Density-matrix bounds for H₂AsBr along its umbrella motion at As, (6e, 6o)

The model geometry is Cs, with these bond lengths in Å: As–Br 2.35; each As–H 1.53. Angles: H1–As–H2 91°, H1–As–Br 95°. The three bonds of As make equal angles θ with a plane through it, and are tilted rigidly, at fixed azimuths, to θ = 0°, 10°, 15°, 20°, 25°, 30° and 40°. At each point H is the Coulomb Hamiltonian of 6 electrons in the 6 natural orbitals of a ¹A′ CASSCF/cc-pVDZ solution, with 32 inner orbitals (23 a′, 9 a″) kept full. This finite model is defined by its integrals in double precision, and its lower bounds say nothing about the continuum.

Orbitals at 30° (Cs labels; main atomic weights):
1 (a′): σ(As–H); As 4p 52%, H 1s 41%
2 (a″): σ(As–H); H 1s 54%, As 4p 44%
3 (a′): σ(As–Br); Br 4p 65%, As 4p 29%
4 (a′): σ*(As–Br); As 4p 36%, Br 4p 24%, H 1s 17%
5 (a″): σ*(As–H); As 4p 51%, H 1s 45%
6 (a′): σ*(As–Br, As–H); As 4p 47%, H 1s 32%

E(θ) is H's lowest singlet eigenvalue, in millihartree (mEh) from −4807.735 hartree. The correlation energy will mean its depth below the restricted Hartree–Fock solution of H that is reached from Φ, the closed-shell determinant of these orbitals with most weight in that state. How do the lower bounds hold up along this path, and do MP2 or coupled cluster fall below them?

Energy bounds are rounded outwards (lower ones down, upper ones up), and MP2, CCSD and CCSD(T) energies towards E. The bounds' gaps, and the percentages that follow, come from the printed numbers.

⟨H⟩ is linear in the one- and two-electron density matrices (the moments), so its minimum under conditions that every state obeys is a lower bound, here certified in interval arithmetic. The minimizing moments are called the optimum. With annihilators a, occupations n = a†a and their total N, ⟨B†B⟩ ≥ 0 for any linear combination B of monomials aa (D), a†a† (Q) or a†a (G). For aaa (T1) or a†aa (T2), the three-electron terms cancel in ⟨B†B + BB†⟩ ≥ 0. The moments are spin-invariant, and obey the sum rules ⟨X(N − 6)⟩ = ⟨XS_z⟩ = 0 for X = 1 or a†a.

Full CI gives the trial state Ψ (¹A′), which is numerically exact, so the gaps below are the lower bounds' own slack.
θ | natural occupations | weight of Φ | correlation energy | E ≤
0° | 1.98 1.96 1.96 0.06 0.02 0.02 | 0.95 | 50.6 | 45.295
10° | 1.97 1.97 1.96 0.06 0.02 0.02 | 0.95 | 51.5 | 13.151
15° | 1.97 1.97 1.96 0.05 0.02 0.02 | 0.95 | 49.4 | −8.317
20° | 1.97 1.97 1.97 0.04 0.02 0.02 | 0.96 | 47.5 | −26.396
25° | 1.98 1.97 1.97 0.04 0.02 0.02 | 0.96 | 46.2 | −39.223
30° | 1.98 1.97 1.97 0.03 0.03 0.02 | 0.96 | 45.9 | −45.671
40° | 1.98 1.97 1.97 0.03 0.03 0.03 | 0.95 | 48.2 | −36.026

Lower bounds, with each gap as a share of the correlation energy:
θ | DQ | DQG | DQG+T1 | DQG+T1+T2
0° | −9.6 (108%) | 38.32 (14%) | 44.644 (1.3%) | 45.241 (0.11%)
10° | −31.6 (87%) | 9.71 (6.7%) | 12.706 (0.86%) | 13.125 (0.050%)
15° | −48.5 (81%) | −11.16 (5.8%) | −8.665 (0.70%) | −8.334 (0.034%)
20° | −64.8 (81%) | −28.91 (5.3%) | −26.689 (0.62%) | −26.409 (0.027%)
25° | −77.7 (83%) | −41.58 (5.1%) | −39.476 (0.55%) | −39.233 (0.022%)
30° | −86.0 (88%) | −48.04 (5.2%) | −45.878 (0.45%) | −45.680 (0.020%)
40° | −90.9 (114%) | −38.43 (5.0%) | −36.215 (0.39%) | −36.038 (0.025%)
mean seconds | 0.03 | 0.05 | 0.09 | 0.4

Next is the DQG optimum, uncertified. An eigenvalue is the least value of a condition's mean square over B with coefficients of norm 1 (– if above −10⁻⁵).
θ | DQG gap | largest difference from Ψ's occupations | T1 eigenvalue | T2 eigenvalue | gap closed by T1
0° | 6.975 | 0.0062 | −0.0072 | −0.011 | 91%
10° | 3.441 | 0.0032 | −0.0051 | −0.0080 | 87%
15° | 2.843 | 0.0031 | −0.0046 | −0.0066 | 88%
20° | 2.514 | 0.0030 | −0.0043 | −0.0059 | 88%
25° | 2.357 | 0.0032 | −0.0040 | −0.0054 | 89%
30° | 2.369 | 0.0033 | −0.0036 | −0.0054 | 91%
40° | 2.404 | 0.0023 | −0.0028 | −0.0051 | 92%

At 0°, where the DQG gap is largest in mEh, Ψ has the leading weights |222000⟩ 0.952, |220200⟩ 0.010, |112101⟩ 0.0064 (digits are occupations of that point's natural orbitals, in order). The DQG optimum violates T2, for example on orbitals 1 [σ(As–Br, As–H)], 2 [σ(As–H)] and 4, 5 [σ*(As–Br, As–H)]. Take B₁ = a†₄↑a₂↑a₁↑ and B₂ = a†₂↓a₅↓a₁↑ (braces are anticommutators).
rounded mean of | Ψ | DQG
{B₁†, B₁} = n₁↑n₂↑(1−n₄↑) + (1−n₁↑)(1−n₂↑)n₄↑ = n₄↑ + n₁↑n₂↑ − n₁↑n₄↑ − n₂↑n₄↑ | 0.9596 | 0.9645
{B₂†, B₂} = n₁↑(1−n₂↓)n₅↓ + (1−n₁↑)n₂↓(1−n₅↓) | 0.0056 | 0.0005
{B₁†, B₂} = [n₁↑ + (1−n₁↑)]a†₂↑a†₂↓a₅↓a₄↑ = a†₂↑a†₂↓a₅↓a₄↑ | −0.0435 | −0.0482
In the last column the cross term's size exceeds the Cauchy–Schwarz limit √(0.9645×0.0005) = 0.0220. For B = B₁ + 13B₂, ⟨B†B + BB†⟩ = 0.9645 + 169×0.0005 − 26×0.0482 = −0.2042, against 0.7750 in Ψ. Alone, this 2×2 block gives E ≥ 38.44, closing 1.7% of the gap.

That optimum also violates T1, for example on orbitals 1 [σ(As–Br, As–H)], 5 [σ*(As–Br, As–H)] and 6 [σ*(As–H)]. For B = a₆↑a₅↑a₁↓, {B†, B} = n₁↓n₅↑n₆↑ + (1−n₁↓)(1−n₅↑)(1−n₆↑) = 1 − n₁↓ − n₅↑ − n₆↑ + n₁↓n₅↑ + n₁↓n₆↑ + n₅↑n₆↑ has the mean 0.0028 in Ψ, but −0.0017 in that optimum. Alone, this inequality gives E ≥ 38.43, closing 1.6% of the gap.

At 30°, Ψ has the leading weights |222000⟩ 0.958, |220200⟩ 0.0076, |112011⟩ 0.0062. The DQG optimum violates T1, for example on orbitals 1, 2 [σ(As–H)], 3 [σ(As–Br)], 4 [σ*(As–Br)] and 5 [σ*(As–H)]. Take B₁ = a₅↓a₃↑a₂↑ and B₂ = a₄↓a₃↑a₁↑.
rounded mean of | Ψ | DQG
{B₁†, B₁} = n₂↑n₃↑n₅↓ + (1−n₂↑)(1−n₃↑)(1−n₅↓) = 1 − n₂↑ − n₃↑ − n₅↓ + n₂↑n₃↑ + n₂↑n₅↓ + n₃↑n₅↓ | 0.0042 | 0.0045
{B₂†, B₂} = n₁↑n₃↑n₄↓ + (1−n₁↑)(1−n₃↑)(1−n₄↓) | 0.0024 | −0.0002
{B₁†, B₂} = [n₃↑ + (1−n₃↑)]a†₂↑a†₅↓a₄↓a₁↑ = a†₂↑a†₅↓a₄↓a₁↑ | −0.0031 | −0.0024
The last column's −0.0002 for B₂ is already impossible, and the cross term makes it worse. For B = B₁ + 2B₂, ⟨B†B + BB†⟩ = 0.0045 − 4×0.0002 − 4×0.0024 = −0.0059, against 0.0014 in Ψ. Alone, this 2×2 block gives E ≥ −47.98, closing 2.5% of the gap.

That optimum also violates T2, for example on orbitals 1 [σ(As–H)], 3 [σ(As–Br)] and 6 [σ*(As–Br, As–H)]. Take B₁ = a†₁↓a₆↓a₃↑ and B₂ = a†₃↓a₆↓a₃↑.
rounded mean of | Ψ | DQG
{B₁†, B₁} = (1−n₁↓)n₃↑n₆↓ + n₁↓(1−n₃↑)(1−n₆↓) = n₁↓ − n₁↓n₃↑ − n₁↓n₆↓ + n₃↑n₆↓ | 0.0140 | 0.0134
{B₂†, B₂} = n₃↑(1−n₃↓)n₆↓ + (1−n₃↑)n₃↓(1−n₆↓) | 0.0017 | 0.0007
{B₁†, B₂} = −[n₃↑n₆↓ − (1−n₃↑)(1−n₆↓)]a†₃↓a₁↓ = (1 − n₃↑ − n₆↓)a†₃↓a₁↓ | −0.0038 | −0.0044
In the last column the cross term's size exceeds the Cauchy–Schwarz limit √(0.0134×0.0007) = 0.0031. For B = B₁ + 3B₂, ⟨B†B + BB†⟩ = 0.0134 + 9×0.0007 − 6×0.0044 = −0.0067, against 0.0065 in Ψ. Alone, this 2×2 block gives E ≥ −48.02, closing 0.8% of the gap.

At 40°, Ψ has the leading weights |222000⟩ 0.954, |202020⟩ 0.012, |121101⟩ 0.010. The DQG optimum violates T2, for example on orbitals 1 [σ(As–H)] and 4, 6 [σ*(As–H)]. Take B₁ = a†₆↓a₄↑a₁↑ and B₂ = a†₄↓a₆↑a₁↑.
rounded mean of | Ψ | DQG
{B₁†, B₁} = n₁↑n₄↑(1−n₆↓) + (1−n₁↑)(1−n₄↑)n₆↓ = n₆↓ + n₁↑n₄↑ − n₁↑n₆↓ − n₄↑n₆↓ | 0.0118 | 0.0150
{B₂†, B₂} = n₁↑(1−n₄↓)n₆↑ + (1−n₁↑)n₄↓(1−n₆↑) | 0.0053 | 0.0043
{B₁†, B₂} = −[n₁↑ + (1−n₁↑)]a†₄↑a†₄↓a₆↓a₆↑ = −a†₄↑a†₄↓a₆↓a₆↑ | −0.0073 | −0.0092
In the last column the cross term's size exceeds the Cauchy–Schwarz limit √(0.0150×0.0043) = 0.0080. For B = B₁ + 2B₂, ⟨B†B + BB†⟩ = 0.0150 + 4×0.0043 − 4×0.0092 = −0.0046, against 0.0038 in Ψ. Alone, this 2×2 block, the better of two tried, gives E ≥ −38.36, closing 2.9% of the gap.

MP2, CCSD (iterated from the CISD amplitudes) and CCSD(T) are floating-point values for the same H, on the restricted Hartree–Fock solution that Φ relaxes to.
θ | HOMO–LUMO gap (hartree) | MP2 | CCSD | CCSD(T)
0° | 0.60 | 63.6 | 45.70 | 45.446
10° | 0.60 | 32.3 | 13.37 | 13.234
15° | 0.63 | 10.0 | −8.171 | −8.265
20° | 0.65 | −8.9 | −26.298 | −26.362
25° | 0.67 | −22.3 | −39.155 | −39.199
30° | 0.68 | −29.0 | −45.622 | −45.655
40° | 0.64 | −18.5 | −35.986 | −36.017
All the values shown lie above the upper bounds, and so above E.

One point's lower bound and another's upper bound enclose E(0°) − E(30°), which the trial energies put at 90.966.
conditions | at least | at most | width over that
DQG | 38.32 − (−45.671) = 83.991 | 45.295 − (−48.04) = 93.335 | 10%
DQG+T1 | 44.644 − (−45.671) = 90.315 | 45.295 − (−45.878) = 91.173 | 0.94%
DQG+T1+T2 | 45.241 − (−45.671) = 90.912 | 45.295 − (−45.680) = 90.975 | 0.069%
DQG proves that 30° is the lowest of these points in this orbital space, whereas DQ cannot rule out 15°, 20°, 25° or 40°.